Onsager's lower bound for U¹⁷⁺

The uranium ion U¹⁷⁺ has 75 electrons and a fixed nucleus, with H = Σᵢ(−½∇ᵢ² − 92/rᵢ) + W (continuum, nonrelativistic, atomic units), where W sums 1/rᵢⱼ over 2775 pairs. Bound its lowest energy E by replacing W with a one-electron potential.

Bounds are rounded outwards (lower ones down, upper ones up). Gaps and percentages come from the printed numbers.

The Hartree–Fock determinant [Xe] 4f¹⁴ 5d⁷ ⁴F gives E ≤ −25576. Its repulsion, 8631, is a spherical Hartree energy of 9051 less X = 420 for exchange and self-interaction. Dropping W leaves hydrogenic shells with 2, 8, 18, 32 and 15 electrons, so E ≥ −92²(2/2 + 8/8 + 18/18 + 32/32 + 15/50) ≥ −36396.

Smear each electron into a unit cloud ∝ exp(−|x − xᵢ|²/s²). By Newton's theorem two clouds repel by at most 1/rᵢⱼ, and the 75 clouds minus any screening charge σ have positive Coulomb energy, a square that we drop. If σ is a sum of Gaussians with charges q and radii a,

W ≥ Σᵢu(rᵢ) − D,  u(r) = Σq erf(r/√(a² + s²))/r − 1/(√(2π)s),  D = ΣΣqq′/√(π(a² + a′²)).

The electrons are now independent, so E is at least the sum of the 75 lowest levels of −½∇² − 92/r + u, less D. One Gaussian, with q = 60.5, a = 0.19 and s = 0.052, makes u = 60.5 erf(r/√0.038804)/r − 1/(0.052√(2π)) and D = 60.5²/(0.19√(2π)) ≤ 7685.42. Sturm counts bound the levels from below, per electron: 1s² −3894.18, 2s² −733.20, 2p⁶ −729.29, 3s² −193.14, 3p⁶ −186.56, 3d¹⁰ −172.28, 4s² −71.60, 4p⁶ −67.23, 4d¹⁰ −57.90, 4f¹⁴ −42.53, 5s² −41.76, 5p⁶ −39.88, 5d⁷ −36.07, so E ≥ −19155.23 − 7685.42 ≥ −26841.

Mean radii run from 0.016 to 0.81, so let each electron take, at each r, the allowed s that makes u largest. Each row refits the parameters (the first four rows start from the later ones), and its gap is measured from −25576.

Gaussians in σ | total charge | allowed widths | E ≥ | gap | gap/X | seconds
1 | 60.5 | 0.052 | −26841 | 1265 | 3.01 | 1
4 | 75.1 | 0.042 | −26392 | 816 | 1.94 | 1
5 | 75.1 | 0.025, 0.082 | −26122 | 546 | 1.30 | 1
5 | 75.18 | 0.019, 0.044, 0.11 | −26053 | 477 | 1.14 | 2
1 | 59.7 | all | −26613 | 1037 | 2.47 | 0.9
2 | 70.4 | all | −26046 | 470 | 1.12 | 1
3 | 73 | all | −25993 | 417 | 0.993 | 2
4 | 74.9 | all | −25983 | 407 | 0.969 | 3
5 | 74.8 | all | −25981 | 405 | 0.964 | 4

Of the first row's gap, more Gaussians alone remove 35%, free widths alone 18%, and both 68%.

With the single width 0.042, (q, a) = (4.9, 0.049), (15.1, 0.098), (32.7, 0.26), (22.4, 0.61) gives D ≤ 8609.68 and, per electron, the lower bounds 1s² −3818.76, 2s² −686.27, 2p⁶ −675.08, 3s² −184.02, 3p⁶ −175.15, 3d¹⁰ −155.06, 4s² −59.93, 4p⁶ −55.48, 4d¹⁰ −46.31, 4f¹⁴ −33.13, 5s² −27.93, 5p⁶ −26.14, 5d⁷ −22.79, so E ≥ −17781.97 − 8609.68 ≥ −26392.

The last row's (q, a) = (1.5, 0.015), (4.8, 0.041), (14.5, 0.1), (33.9, 0.27), (20.1, 0.63) gives D ≤ 8906.76 (the unrounded sum of self-energies near 59.8, 224, 839, 1698, 256 and cross terms near 186, 243, 212, 54.0, 727, 672, 172, 1926, 516, 1122). At a few radii, with one term for each Gaussian and the smeared electron's self-energy last, adding the terms as rounded:

r | best s | u(r) | screened charge 92 − ru
0.01 | 0.011 | 83 + 125 + 162 + 141 + 36 − 36 = 511 | 86.9
0.03 | 0.017 | 47 + 106 + 157 + 141 + 36 − 23 = 464 | 78.1
0.1 | 0.036 | 15.0 + 47.5 + 118.4 + 134.4 + 35.6 − 11.1 = 339.8 | 58.0
0.3 | 0.085 | 5.0 + 16.0 + 48.3 + 97.9 + 33.2 − 4.7 = 195.7 | 33.3
1 | 0.33 | 1.50 + 4.80 + 14.50 + 33.87 + 19.16 − 1.21 = 72.62 | 19.4

Its lowest levels, beside those of the bare nucleus:

subshell | electrons | −92²/2n² | level ≥ | running sum
1s | 2 | −4232 | −3736.24 | −7472.48
2s | 2 | −1058 | −664.33 | −8801.14
2p | 6 | −1058 | −645.22 | −12672.46
3s | 2 | −470 | −179.02 | −13030.50
3p | 6 | −470 | −169.25 | −14046.00
3d | 10 | −470 | −150.45 | −15550.50
4s | 2 | −265 | −55.32 | −15661.14
4p | 6 | −265 | −50.70 | −15965.34
4d | 10 | −265 | −41.93 | −16384.64
4f | 14 | −265 | −29.75 | −16801.14
5s | 2 | −169 | −21.45 | −16844.04
5p | 6 | −169 | −19.55 | −16961.34
5d | 7 | −169 | −16.09 | −17073.97

So E ≥ −17073.97 − 8906.76 ≥ −25981, and the gap of 405 is 1.6% of the upper bound's size and 4.7% of the repulsion. Deleting each Gaussian in turn, without refitting, costs 63, 294, 1188, 2126 and 281.

Evaluating each step in the determinant splits the gap (uncertified):

source | first row | last row
smearing | 522 | 176
square: clouds about their spherical mean | 312 | 224
square: that mean minus σ | 355 | 1
the rest: orbital relaxation, mesh and rounding | 76 | 4

The hole energy, u minus the potential of σ, stands in for exchange. Per electron:

orbital | ⟨r⟩ | s there | exchange | hole energy | ratio
1s | 0.016 | 0.013 | −32.4 | −49.4 | 1.5
2s | 0.069 | 0.028 | −13.6 | −23.5 | 1.7
2p | 0.058 | 0.025 | −13.5 | −26.0 | 1.9
3s | 0.17 | 0.054 | −6.99 | −12.6 | 1.8
3p | 0.16 | 0.051 | −6.86 | −13.3 | 1.9
3d | 0.14 | 0.046 | −6.71 | −14.1 | 2.1
4s | 0.36 | 0.099 | −3.79 | −6.88 | 1.8
4p | 0.36 | 0.099 | −3.64 | −6.97 | 1.9
4d | 0.36 | 0.099 | −3.36 | −6.97 | 2.1
4f | 0.35 | 0.097 | −2.94 | −6.83 | 2.3
5s | 0.73 | 0.23 | −1.62 | −3.21 | 2.0
5p | 0.76 | 0.24 | −1.45 | −3.12 | 2.2
5d | 0.81 | 0.26 | −1.23 | −2.88 | 2.3

Summed over the determinant's electrons, hole energies overshoot exchange by 34, 95, 124, 117 and 25 in shells n = 1, 2, 3, 4 and 5. The gap is 27 times the 5d orbital's binding energy, 15.1, far too coarse for ionization energies.